Weighted clusters for the spin-3/2 Heisenberg model on the pendant-spin square lattice, J = (1, 0.8)

Spins 3/2 sit on the infinite square lattice with one extra site hanging from every site. Its 2D cell has two sites (A, B), and A(1,0) is A shifted by (1,0) cells. Each cell's three bonds form two symmetry classes:
class 1, J₁ = 1: A–A(1,0), A–A(0,1) (making a connected net)
class 2, J₂ = 0.8: A–B (to the pendant sites, making dimers)
H = Σ J Sᵢ·Sⱼ counts each bond once, with ħ = 1. Bound the ground-state energy per site, e.

Bounds are rounded outwards (lower ones down, upper ones up). Gaps and percentages come from the printed numbers.

Let c₁, c₂ be the means of ⟨S·S⟩ over each class. Then e = c₁ + 0.4 c₂. Adding angular momenta shows 2c₁ + c₂ ≥ −33/4 on a three-arm star (A, B, A(1,0), A(−1,0)) and 3c₁ + c₂ ≥ −21/2 on a four-arm star (A, B, A(1,0), A(−1,0), A(0,1)). Multiplying by 0.2 and 0.2 and summing gives e ≥ −3.7500.

Any state bounds e from above. These repeat a unit along the given cell vectors, perhaps with commuting or disjoint gates on top, so that interval arithmetic can evaluate them on the infinite lattice.
optimized unit | repeated by | e ≤
four unentangled spins | (1,1) (1,−1) | −3.15 + 10⁻⁶
four spins with 6 commuting gates exp(−iθSᶻSᶻ), one a bond, in local axes | (1,1) (1,−1) | −3.4025
one 8-site cluster | (2,0) (0,2) | −3.3370
one 8-site cluster joined by two 2-site gates | (2,0) (0,2) | −3.3850

For Anderson's cluster bound, spread one cell's total couplings, 2 for c₁ and 0.8 for c₂, over the matching terms in a cluster, to make an operator W. Averaged over its symmetry copies, ⟨W⟩ = 2e in the ground state, so e ≥ λ/2 for its lowest eigenvalue λ. The weights can be tuned, and other terms added with weights that cancel over equivalent places, since neither changes that average. These are five of 16 clusters tried with tuned weights, each the best trade-off of bound and simplicity in its size range, except IV, picked as a weaker contrast:
I, a class-2 bond with two of its four neighbours: A, B, A(0,1), A(0,−1)
II, A with four of its five neighbours: A, A(−1,0), A(0,1), A(0,−1), B
III, A with its five neighbours: A, B, A(1,0), A(−1,0), A(0,1), A(0,−1)
IV, a class-1 bond with two of its eight neighbours and two further sites: A, A(1,0), A(−1,0), A(2,0), B(−1,0), B(2,0)
V, A with its five neighbours and one further site: A, A(−1,0), A(1,0), A(0,1), A(0,−1), B, B(−1,0)

The table has certified lower bounds on e, with the number of free weights in brackets. The gap is from a row's best bound to the best trial state's energy, relative to that energy's magnitude, 3.4025.
cluster | sites | bonds by class | equal weights | tuned weights | added pair terms | added four-site terms | gap | seconds
I | 4 | 2+1 | −3.8561 | none free | none free | none free | 13% | <0.1
II | 5 | 3+1 | −3.6782 | −3.6782 (1) | −3.6782 (4) | −3.6782 (5) | 8.1% | <0.1
III | 6 | 4+1 | −3.5871 | none free | none free | none free | 5.4% | <0.1
IV | 6 | 3+2 | −4.0775 | −4.0775 (1) | −4.0775 (2) | none free | 20% | 0.2
V | 7 | 4+2 | −3.6577 | −3.5847 (3) | −3.5814 (16) | not run | 5.3% | 4
On V, tuned weights close 29% of the gap from −3.6577 and added pair terms 1.3%. The 5 sites of II beat the 6 of IV by 0.3993.

Number the sites of III from 1 to 6. Equal weights put 0.5 for c₁ on 1–3, 1–4, 1–5, 1–6; 0.8 for c₂ on 1–2. For total Sᶻ = 4, 5, 6, 7, 8, W's lowest levels are −7.1742, −7.1742, −7.1742, −3.2746, 1.2111, and no other sector goes below the least of them. Interval Cholesky factorization proves W ≥ −7.1742, so e ≥ −3.5871.

The best lower bound is the table's entry for V with added pair terms, whose certificate isn't printed. So −3.5814 ≤ e ≤ −3.4025, which is 0.2525 to 0.4314 below the unentangled state's −3.15. Quantum Monte Carlo on 968 sites at temperature 1/20 gives an uncertified −3.4457 ± 0.0007, 76% of the way from the lower bound to the upper.
uncertified mean | optimum of cluster V | best trial state | difference × coefficient in e
c₁ | −2.5034 | −2.3692 | 0.1342
c₂ | −2.6947 | −2.5834 | 0.0445
The last column adds up to 0.1787, which differs from cluster V's gap of 0.1789 owing to rounding.

Reusing cluster III, without added terms, at other values of J₂ gives these bounds, beside its uncertified means:
J₂ | e ≥ | c₁ | c₂
0.2 | −2.8286 | −2.61 | −2.21
0.4 | −3.0624 | −2.57 | −2.45
0.6 | −3.3171 | −2.53 | −2.63
1 | −3.8687 | −2.44 | −2.86
1.2 | −4.1594 | −2.39 | −2.95
1.6 | −4.7617 | −2.31 | −3.07
Used as a trial state at another J₂, the original ground state has energy e + (0.5 c₂)(J₂ − 0.8), which can't be below that row's bound. Since e ≤ −3.4025, J₂ = 1.6 gives c₂ ≥ (−4.7617 + 3.4025)/0.4 ≥ −3.398 and J₂ = 0.2 gives c₂ ≤ (−2.8286 + 3.4025)/(−0.3) ≤ −1.913.